Bounds on the magnetization of the t–J model on a chain with triangles, four-rings and three sites per cell at n = 1/3

Spin-½ electrons move on an infinite one-dimensional lattice with sites A, B and C in each cell, and the operators c are projected so that no site is doubly occupied. Each cell's bonds, with the far end's cell offset in brackets, are of four types:
  α: A–B
  β: A–C, C–A(1)
  γ: A–A(1)
  δ: B–B(1)
Coordination numbers are 5 for A, 3 for B, and 2 for C.

  H = Σ_bonds [−t T_ij + J(S_i·S_j − (1/4) n_i n_j)],

with T_ij = Σ_σ (c†_iσ c_jσ + h.c.), n_i = n_i↑ + n_i↓ and S_i the spin at i. Here t = 1 and J = 0.5. There are n = 1/3 electrons per site, or 1 per cell. Let m be twice the total Sᶻ per site, and e(m) the lowest energy per site at that m. How large can m be in a ground state, with and without a field term −b m?

Bounds are rounded outwards (lower ones down, upper ones up), and the lines' intercepts down. Percentages come from the printed numbers, and the percentage of saturation is rounded up.

Lower bounds come from Anderson's argument. In a symmetry-averaged state equivalent terms have equal means, so one cell of H − μ Σ n_i − 2bSᶻ has the same mean as any cluster operator h with the same total coefficient for each type of term. That mean is at least the lowest level of h over all particle numbers. The coefficients are optimized on the sites A0 B0 C0 A1 B1, and then on A0 B0 C0 A1 B1 C1 A2 B2 C2, in 4 s a point. Sites are named by position, so B1 is site B of cell 1. Upper bounds are from matrix-product states of bond dimension up to 56. The gap between the two is given relative to the energy 0.790 that the lowest trial state gains over uncorrelated sites, filled at random. These have energy −0.023.

At m = 2/9, with sites numbered from 1 as listed, the coefficients on five sites, at μ = −1.96 and b = 0.32, round to
  h = −(T_12 + T_45)/2 − 2(T_13 + T_34)/2 − T_14 − T_25 + 0.5(S_1·S_2 + S_4·S_5)/2 + (S_1·S_3 + S_3·S_4)/2 + 0.5 S_1·S_4 + 0.5 S_2·S_5 − 0.125(n_1 n_2 + n_4 n_5)/2 − 0.25(n_1 n_3 + n_3 n_4)/2 − 0.125 n_1 n_4 − 0.125 n_2 n_5 + 1.96(n_1 + n_4)/2 + 1.96(n_2 + n_5)/2 + 1.96 n_3 − 0.64(Sᶻ_1 + Sᶻ_4)/2 − 0.64(Sᶻ_2 + Sᶻ_5)/2 − 0.64 Sᶻ_3.
With 0, 1, 2, … electrons the lowest levels are about 0.00, −1.153, −1.156, −0.32, 1.34, 4.12. The proved minimum gives e ≥ [−1.1558 − 1.96 + 0.32 × 2/3]/3 ≥ −0.968.

The table's other lower bounds, including all those on 9 sites, come from separate certificates that are not shown. Unless stated otherwise, what follows uses the better lower bound in each row. Full polarization is m = 1/3. Each certificate holds at every m, as a line of slope b below e(m).
m | lower bound, 5 sites | lower bound, 9 sites | upper bound | gap | the better bound's line
0 | −1.025 | −0.866 | −0.813 | 6.7% | −0.866
1/15 | −1.018 | −0.866 | −0.802 | 8.1% | −0.868 + 0.027m
1/9 | −1.003 | −0.863 | −0.800 | 8.0% | −0.885 + 0.193m
1/6 | −0.985 | −0.845 | −0.785 | 7.6% | −0.9 + 0.325m
1/5 | −0.975 | −0.834 | −0.773 | 7.7% | −0.902 + 0.339m
2/9 | −0.968 | −0.827 | −0.755 | 9.1% | −0.905 + 0.347m
1/3 | −0.932 | −0.785 | −0.712 | 9.2% | –
At full polarization any large enough b will do, so no line is listed.

Without a field, no line may lie above a trial energy at the ground state's m. Here the state with m = 0 reaches −0.813, so m ≤ (−0.813 + 0.902)/0.339 ≤ 0.27. That is 81% of saturation at most. By convexity and spin reversal e(0) is the minimum, so full polarization costs at least −0.785 + 0.813 = 0.028 and at most −0.712 + 0.866 = 0.154 per site. To beat the state with m = 0, saturation needs b ≥ (−0.785 + 0.813)/(1/3) ≥ 0.084.

In a field, m minimizes e − bm. A line a + sm and a trial value Φ of e − bm then require a + (s − b)m ≤ Φ.
  At b = 0.06 the state with m = 0 reaches −0.813, so m ≤ (−0.813 + 0.902)/(0.339 − 0.06) ≤ 0.32.
  At b = 0.14, 0.2 or 0.28 the table's lines give no useful limit on m.

Convexity also brackets the field that holds a given m between chords (lower limits under 0.01 are left out):
  m = 1/15: b ≤ (−0.712 + 0.866)/(4/15) ≤ 0.58
  m = 1/9: b ≤ (−0.712 + 0.863)/(2/9) ≤ 0.68
  m = 1/6: b ≤ (−0.712 + 0.845)/(1/6) ≤ 0.80
  m = 1/5: b ≤ (−0.712 + 0.834)/(2/15) ≤ 0.92
  m = 2/9: b ≤ (−0.712 + 0.827)/(1/9) ≤ 1.04